The fourth gap of the optical superlattice −5 cos 4x + 6 cos 8x + 6 cos 10x

An atom on the infinite line has H = −d²/dx² + V with V = −5 cos 4x + 6 cos 8x + 6 cos 10x, of period π, in recoil units. Bound the gap between bands 4 and 5.

Bounds are rounded outwards (lower ones down, upper ones up). Percentages, and bounds on the gap for this V, come from the printed numbers.

V is even, so by Floquet theory gap n lies between the levels aₙ and bₙ that grow out of cos nx and sin nx. Here they are a₄ and b₄, of period π. Subdividing the period proves V ≥ v = −12.5, against −17 from the amplitudes alone.

a₄ is the third level among 1, cos 2x, cos 4x, …, where
V × 1 = −5 cos 4x + 6 cos 8x + 6 cos 10x
V cos 2x = −2.5 cos 2x + 0.5 cos 6x + 3 cos 8x + 3 cos 10x + 3 cos 12x
V cos 4x = −2.5 + 3 cos 4x + 3 cos 6x − 2.5 cos 8x + 3 cos 12x + 3 cos 14x
V cos 6x = 0.5 cos 2x + 3 cos 4x − 2.5 cos 10x + 3 cos 14x + 3 cos 16x
Twice the mean of f(H − E)g, for f and g up to cos 6x, is the matrix

  [−2E, 0, −5, 0]
  [0, 1.5 − E, 0, 0.5]
  [−5, 0, 19 − E, 3]
  [0, 0.5, 3, 36 − E]

At E = 19.13 its pivots in Gaussian elimination (exact in sign) are −38.3, −17.6, 0.523 and −0.310. As three are negative, min–max gives a₄ < 19.13. On the omitted waves H − E ≥ q² + v − E, where q ≥ 8 is the wave number. So the Schur complement is at least the matrix minus Σ uuᵀ/(q² + v − E), with u each wave's column of couplings. For the lower bound take E = 18.7:

omitted | u | denominator
cos 8x | (6, 3, −2.5, 0) | 64 − 12.5 − 18.7 = 32.8
cos 10x | (6, 3, 0, −2.5) | 100 − 12.5 − 18.7 = 68.8
cos 12x | (0, 3, 3, 0) | 144 − 12.5 − 18.7 = 112.8
cos 14x | (0, 0, 3, 3) | 196 − 12.5 − 18.7 = 164.8
cos 16x | (0, 0, 0, 3) | 256 − 12.5 − 18.7 = 224.8

The entries that change are
(1, 1): −37.4 − 36/32.8 − 36/68.8 ≈ −39.02082
(1, 2): 0 − 18/32.8 − 18/68.8 ≈ −0.81041
(1, 3): −5 + 15/32.8 ≈ −4.54268
(1, 4): 0 + 15/68.8 ≈ 0.21802
(2, 2): −17.2 − 9/32.8 − 9/68.8 − 9/112.8 ≈ −17.68499
(2, 3): 0 + 7.5/32.8 − 9/112.8 ≈ 0.14887
(2, 4): 0.5 + 7.5/68.8 ≈ 0.60901
(3, 3): 0.3 − 6.25/32.8 − 9/112.8 − 9/164.8 ≈ −0.02495
(3, 4): 3 − 9/164.8 ≈ 2.94539
(4, 4): 17.3 − 6.25/68.8 − 9/164.8 − 9/224.8 ≈ 17.11451

The pivots become −39.0, −17.7, 0.507 and 0.231. As only two are negative, a₄ ≥ 18.7.

b₄ is the second level among sin 2x, sin 4x, sin 6x, …, where
V sin 2x = 2.5 sin 2x − 5.5 sin 6x − 3 sin 8x + 3 sin 10x + 3 sin 12x
V sin 4x = −3 sin 4x − 3 sin 6x − 2.5 sin 8x + 3 sin 12x + 3 sin 14x
V sin 6x = −5.5 sin 2x − 3 sin 4x − 2.5 sin 10x + 3 sin 14x + 3 sin 16x
V sin 8x = −3 sin 2x − 2.5 sin 4x − 2.5 sin 12x + 3 sin 16x + 3 sin 18x
Up to sin 8x the matrix is

  [6.5 − E, 0, −5.5, −3]
  [0, 13 − E, −3, −2.5]
  [−5.5, −3, 36 − E, 0]
  [−3, −2.5, 0, 64 − E]

At E = 12.59 its pivots are −6.09, 0.410, 6.43 and −0.147. As two are negative, b₄ < 12.59. For the lower bound take E = 12.46:

omitted | u | denominator
sin 10x | (3, 0, −2.5, 0) | 100 − 12.5 − 12.46 = 75.04
sin 12x | (3, 3, 0, −2.5) | 144 − 12.5 − 12.46 = 119.04
sin 14x | (0, 3, 3, 0) | 196 − 12.5 − 12.46 = 171.04
sin 16x | (0, 0, 3, 3) | 256 − 12.5 − 12.46 = 231.04
sin 18x | (0, 0, 0, 3) | 324 − 12.5 − 12.46 = 299.04

The entries that change are
(1, 1): −5.96 − 9/75.04 − 9/119.04 ≈ −6.15554
(1, 2): 0 − 9/119.04 ≈ −0.07560
(1, 3): −5.5 + 7.5/75.04 ≈ −5.40005
(1, 4): −3 + 7.5/119.04 ≈ −2.93700
(2, 2): 0.54 − 9/119.04 − 9/171.04 ≈ 0.41178
(2, 3): −3 − 9/171.04 ≈ −3.05262
(2, 4): −2.5 + 7.5/119.04 ≈ −2.43700
(3, 3): 23.54 − 6.25/75.04 − 9/171.04 − 9/231.04 ≈ 23.36514
(3, 4): 0 − 9/231.04 ≈ −0.03895
(4, 4): 51.54 − 6.25/119.04 − 9/231.04 − 9/299.04 ≈ 51.41845

The pivots become −6.16, 0.413, 6.49 and 4.96. As only one is negative, b₄ ≥ 12.46.

So 6.11 ≤ a₄ − b₄ ≤ 6.67. With other numbers of waves in each sector:

waves | b₄ | a₄ | uncertainty/gap | time
3 | [12.43, 12.69] | [17.6, 19.7] | 37% | 7 ms
4 | [12.46, 12.59] | [18.70, 19.13] | 8.9% | 11 ms
5 | [12.47, 12.59] | [18.79, 18.91] | 3.8% | 28 ms
6 | [12.474, 12.538] | [18.79, 18.90] | 2.8% | 11 ms
7 | [12.4790, 12.4802] | [18.803, 18.840] | 0.60% | 3 ms
8 | [12.47905, 12.47921] | [18.80610, 18.80661] | 0.011% | 29 ms
9 | [12.479063, 12.479099] | [18.80611, 18.80636] | 0.0045% | 7 ms
10 | [12.479063, 12.479096] | [18.806123, 18.806160] | 0.0011% | 16 ms
11 | [12.4790639, 12.4790704] | [18.806123, 18.806151] | 0.00055% | 23 ms

The gap therefore lies in [6.3270526, 6.3270871]. Against a₄ ≈ 18.8061, the upper bound from four waves, 19.1210, is 0.3149 too high and the lower one, 18.7064, is 0.0997 too low. Using the smallest denominator throughout would leave it 0.4306 too low. Aronszajn's projection of V − v on the same waves leaves it 0.0793 too low.

Perturbatively, a₄ − b₄ is about twice the amplitude for scattering from wave number −4 to 4. Keeping only forward steps:
−4 → 0 → 4: (−2.5)×(−2.5)/16 ≈ 0.391
−4 → 4: 3
Twice their sum is about 6.78, which is 1.07 times the true value.

Changing one amplitude:

amplitude of cos 10x | a₄ − b₄
−6 | [6.32, 6.33]
0 | [6.53, 6.54]
3 | [6.47, 6.48]
6 | [6.32, 6.33]
12 | [5.81, 5.82]
18 | [5.15, 5.16]